Sharing the kinetic energy among the terms of the potential −0.5/r^(3/2) + 4 ln r + r³

In the continuum in three dimensions, H = −∇² + V(r) (ħ = 1, mass ½), with V(r) = −0.5/r^(3/2) + 4 ln r + r³. Bound the lowest level E for ℓ = 0, ℓ = 1 and ℓ = 3 by splitting H into three one-term problems. Errors, in brackets, are relative to the kinetic energy.

Bounds are rounded outwards (lower ones down, upper ones up), and the scaled levels ε are rounded down. Errors come from the printed numbers.

Give each term a share x of T = −∇². The lowest level of a sum is at least the sum of the lowest levels, which by scaling are 0.0625ε/x³ for −0.5/r^(3/2), 4[ε − ½ ln(4/x)] for 4 ln r and x^(3/5) ε for r³. Each ε is the level for coefficients of unit size. It depends on λ, where the centrifugal term is (λ² − ¼)/r². Validated node counts bound ε from below. The best shares make ⟨T⟩ equal in the pieces' own ground states. Next, λ²/r² can have its own shares y, so that a piece's kinetic part is proportional to x(−d²/dr² − 1/(4r²)) + yλ²/r², and its own λ is λ√(y/x). The best y make the pieces agree on ⟨1/r²⟩ too. Moments are uncertified, as is a piece's slack, which is its energy in the true state minus its lowest level. Errors are measured from the middle of the true level's interval.

For ℓ = 0, λ = 0.5, and the true level has 0.9759 < E < 0.9760, ⟨T⟩ ≈ 4.13 and ⟨1/r²⟩ ≈ 7.21. With ε = −0.29863, 1.04433 and 3.45056, equal shares give −0.504 − 0.792 + 1.785, or E ≥ 0.48 (12%), and ⟨T⟩ ≈ 4.54, 6.00 and 3.21. Shares 0.341, 0.483 and 0.176 give −0.471 − 0.051 + 1.217, or E ≥ 0.69 (6.9%), with ⟨T⟩ ≈ 4.14, 4.14 and 4.15, and ⟨1/r²⟩ ≈ 9.99, 6.73 and 5.23. With both kinds of share:
term | x | y | own λ | ε | level | ⟨1/r²⟩ | share of slack
−0.5/r^(3/2) | 0.16 | 0.5159 | 0.89783 | −0.0286818 | −0.4376 | 7.41 | 45%
4 ln r | 0.56 | 0.393 | 0.41886 | 0.976136 | −0.0277 | 7.41 | 11%
r³ | 0.28 | 0.0911 | 0.28520 | 2.89756 | 1.3500 | 7.41 | 44%
This sums to E ≥ 0.884 (2.2%), so y removes 68% of the error. The radial function exp(−½(r/b)²) has ⟨H⟩ ≈ 1.5/b² − 0.691367/b^(3/2) + 0.0729799 + 4 ln b + 2.25676b³. At b = 0.622 that is 3.877 − 1.409 − 1.826 + 0.543, so E ≤ 1.19 (5.2%). The radial function exp(−½(r/b)^1.4) has ⟨H⟩ ≈ 0.716131/b² − 0.450629/b^(3/2) + 1.46006 + 4 ln b + 8.12662b³. At b = 0.416 that is 4.1381 − 1.6795 − 2.0482 + 0.5850, so E ≤ 0.996 (0.49%).

For ℓ = 1, λ = 1.5, and the true level has 6.01242 < E < 6.01243, ⟨T⟩ ≈ 4.93 and ⟨1/r²⟩ ≈ 1.38. With ε = −0.00265371, 1.64114 and 6.19185, equal shares give −0.004 + 1.595 + 3.203, or E ≥ 4.79 (25%), and ⟨T⟩ ≈ 0.0403, 6.00 and 5.77. Shares 0.1, 0.406 and 0.494 give −0.166 + 1.989 + 4.056, or E ≥ 5.87 (2.9%), with ⟨T⟩ ≈ 4.98, 4.93 and 4.93, and ⟨1/r²⟩ ≈ 1.80, 1.48 and 1.26. With both kinds of share:
term | x | y | own λ | ε | level | ⟨1/r²⟩
−0.5/r^(3/2) | 0.021 | 0.131 | 3.7464 | −0.0000222984 | −0.1505 | 1.40
4 ln r | 0.32 | 0.457 | 1.7926 | 1.76498 | 2.0085 | 1.39
r³ | 0.659 | 0.412 | 1.1860 | 5.30478 | 4.1305 | 1.39
This sums to E ≥ 5.988 (0.50%), so y removes 83% of the error. The radial function r exp(−½(r/b)^1.8) has ⟨H⟩ ≈ 1.974843/b² − 0.297079/b^(3/2) + 1.84663 + 4 ln b + 6.54586b³. At b = 0.633 that is 4.92862 − 0.58988 + 0.01749 + 1.66027, so E ≤ 6.0165 (0.083%).

For ℓ = 3, λ = 3.5, and the true level has 13.66917 < E < 13.66918, ⟨T⟩ ≈ 8.35 and ⟨1/r²⟩ ≈ 0.530. With ε = −0.000032362, 2.28414 and 12.2734, equal shares give −0.00005 + 4.167 + 6.349, or E ≥ 10.51 (38%), and ⟨T⟩ ≈ 0.000491, 6.00 and 11.4. Shares 0.0292, 0.24 and 0.7308 give −0.0812 + 3.5097 + 10.1682, or E ≥ 13.596 (0.88%), with ⟨T⟩ ≈ 8.35, 8.33 and 8.35, and ⟨1/r²⟩ ≈ 0.620, 0.565 and 0.518. With both kinds of share:
term | x | y | own λ | ε | level | ⟨1/r²⟩
−0.5/r^(3/2) | 0.0042 | 0.0337 | 9.9142 | −0.0000000900669 | −0.07598 | 0.533
4 ln r | 0.14 | 0.268 | 4.8425 | 2.56075 | 3.53819 | 0.531
r³ | 0.8558 | 0.6983 | 3.1616 | 11.1994 | 10.20042 | 0.530
This sums to E ≥ 13.6626 (0.079%), so y removes 91% of the error. The radial function r³ exp(−½(r/b)²) has ⟨H⟩ ≈ 4.5/b² − 0.190126/b^(3/2) + 2.777742 + 4 ln b + 10.3166b³. At b = 0.734 that is 8.35258 − 0.30234 + 1.54076 + 4.07967, so E ≤ 13.6707 (0.018%).